Replacing the long-range repulsion in a C₁₂H₁₀ hydrocarbon with one square and one hexagon by a short-range lower bound

The molecule is C₁₂H₁₀, with the SMILES C=Cc1ccc(C=C)c2c1C=C2. Its 12 carbons, numbered in that order, have one π orbital each, and the 13 bonds are 1–2–…–8, 9–10–11–12, 3–10, 6–9 and 9–12. The Hamiltonian is H = −Σ tᵢⱼhᵢⱼ + U Σ nᵢ↑nᵢ↓ + Σ Vᵢⱼ(nᵢ − 1)(nⱼ − 1), where hᵢⱼ = Σσ (c†ᵢσ cⱼσ + h.c.) hops along a bond. The hopping tᵢⱼ is 2.6 eV on 1–2 and 7–8, 2.2 eV on 2–3 and 6–7, and 2.4 eV on the other bonds, with U = 11.26 eV. The geometry is idealized as flat, with bonds of 1.4 Å, regular rings, radial bonds from the rings and 120° angles in the chains; 1–2–3–10 and 9–6–7–8 are trans. The last sum has each pair of atoms once. At r Å apart, Vᵢⱼ is Ohno's form U/√(1 + (Ur/14.4)²) rounded to 0.01 eV, which at the shortest distances gives 7.59 eV at 1.40 Å, 6.11 eV at 1.98 Å and 5.25 eV at 2.425 Å.

E₀ is the lowest energy of this finite Pariser–Parr–Pople model with 12 π electrons. How much of the repulsion can a short-range model keep, while staying below it as an operator?

Bounds are rounded outwards (lower ones down, upper ones up), and the uniform repulsion W is rounded down. Errors come from the printed numbers.

Up to one-body terms the repulsion is ½Σᵢⱼ Vᵢⱼnᵢnⱼ, with Vᵢᵢ = U. Its rows for inequivalent atoms are:
atom 1: 11.26, 7.59, 5.25, 4.68, 3.28, 2.77, 2.20, 2.02, 2.87, 3.67, 2.93, 2.47
atom 2: 7.59, 11.26, 7.59, 5.25, 3.67, 3.28, 2.51, 2.20, 3.67, 5.25, 4.01, 3.16
atom 3: 5.25, 7.59, 11.26, 7.59, 5.25, 4.68, 3.28, 2.77, 5.25, 7.59, 4.81, 4.01
atom 4: 4.68, 5.25, 7.59, 11.26, 7.59, 5.25, 3.67, 3.28, 4.68, 5.25, 3.57, 3.37
atom 9: 2.87, 3.67, 5.25, 4.68, 5.25, 7.59, 5.25, 3.67, 11.26, 7.59, 6.11, 7.59
atom 11: 2.93, 4.01, 4.81, 3.57, 3.37, 4.01, 3.16, 2.47, 6.11, 7.59, 11.26, 7.59

Put xᵢ = nᵢ − 1, so that Σxᵢ = 0; all eigenvalues below are on such neutral vectors. If V − W is positive semidefinite on them, dropping ½x·(V − W)x can only lower the energy. This is Onsager's argument, and it leaves the repulsion W and a one-body potential. The simpler model's ground state, tried in the full H, also gives an upper bound. A uniform on-site W can be as large as V's least eigenvalue, 1.566 eV, whose charge pattern is (0.06, −0.16, 0.40, −0.27, 0.27, −0.40, 0.16, −0.06, 0.44, −0.44, 0.23, −0.23). With W = 1.56 eV, the dropped term's mean in H's numerical ground state is spread over V's eigenvectors as follows.

eigenvalue v | ⟨x²⟩ along it | ½(v − 1.56)⟨x²⟩
1.566 | 0.8260 | 0.002
2.108 | 0.5907 | 0.162
2.323 | 0.5596 | 0.213
3.235 | 0.6122 | 0.513
3.630 | 0.5086 | 0.526
4.085 | 0.5119 | 0.646
5.723 | 0.2532 | 0.527
6.416 | 0.2702 | 0.656
9.958 | 0.0910 | 0.382
15.311 | 0.1042 | 0.716
17.955 | 0.0715 | 0.586

A small semidefinite program then chooses, for each of three ranges, a W that is positive semidefinite on neutral vectors and makes that mean nearly least, and V − W ⪰ 0 is checked exactly after rounding. The table has one entry of each symmetry class where some W isn't 0.

atom or pair | V | W on-site | W up to one bond | W up to two bonds
1 | 11.26 | 4.42 | 5.77 | 5.74
2 | 11.26 | 1.49 | 4.54 | 4.28
3 | 11.26 | 0.87 | 4.05 | 5.37
4 | 11.26 | 1.89 | 5.00 | 5.56
9 | 11.26 | 1.29 | 3.46 | 6.08
11 | 11.26 | 2.26 | 4.79 | 6.99
1–2 | 7.59 | 0 | 1.90 | 1.60
2–3 | 7.59 | 0 | 1.27 | 2.01
3–4 | 7.59 | 0 | 1.36 | 2.06
3–10 | 7.59 | 0 | 1.28 | 2.24
4–5 | 7.59 | 0 | 2.03 | 2.46
9–10 | 7.59 | 0 | 0.89 | 2.61
9–12 | 7.59 | 0 | 1.00 | 3.42
11–12 | 7.59 | 0 | 1.49 | 3.74
1–3 | 5.25 | 0 | 0 | 0.47
2–4 | 5.25 | 0 | 0 | 0.05
2–10 | 5.25 | 0 | 0 | 0.70
3–5 | 5.25 | 0 | 0 | 0.53
3–9 | 5.25 | 0 | 0 | 0.37
3–11 | 4.81 | 0 | 0 | 0.41
4–10 | 5.25 | 0 | 0 | 0.25
9–11 | 6.11 | 0 | 0 | 2.06

Each interacting model's energy is certified by Barta's inequality in Lieb's cone of spin-reflection-positive states, in about 8.3 s. The best determinant found, which breaks spin symmetry with |n↑ − n↓| up to 0.54, gives −24.985 eV, which is 1.811 eV above the last row's upper bound. Errors are measured from that bound, as shares of this correlation energy.

W | largest eigenvalue of V − W | dropped term's mean in H's state | Σ⟨nᵢ↑nᵢ↓⟩ in the simpler model | E₀ ≥ | E₀ ≤ | lower bound's error
none (Hartree) | 17.96 | 8.362 | 3.00 | −37.055 | −24.516 | 566%
uniform on-site | 16.40 | 4.929 | 2.67 | −32.636 | −25.577 | 322%
on-site | 15.79 | 4.041 | 2.53 | −31.551 | −25.822 | 263%
up to one bond | 10.74 | 1.643 | 2.36 | −28.601 | −26.603 | 100%
up to two bonds | 9.85 | 0.840 | 2.27 | −27.697 | −26.723 | 50%
all of V | 0.00 | 0.000 | 2.20 | −26.797 | −26.796 | –

Cutting V off in the fluctuations x, while keeping the one-body potential, isn't safe. Taking U alone or U and the bonds' Vᵢⱼ as W leaves least eigenvalues of −9.69 and −11.27 eV in V − W, and gives energies of about −15.657 and −42.580 eV, the first of which is above E₀.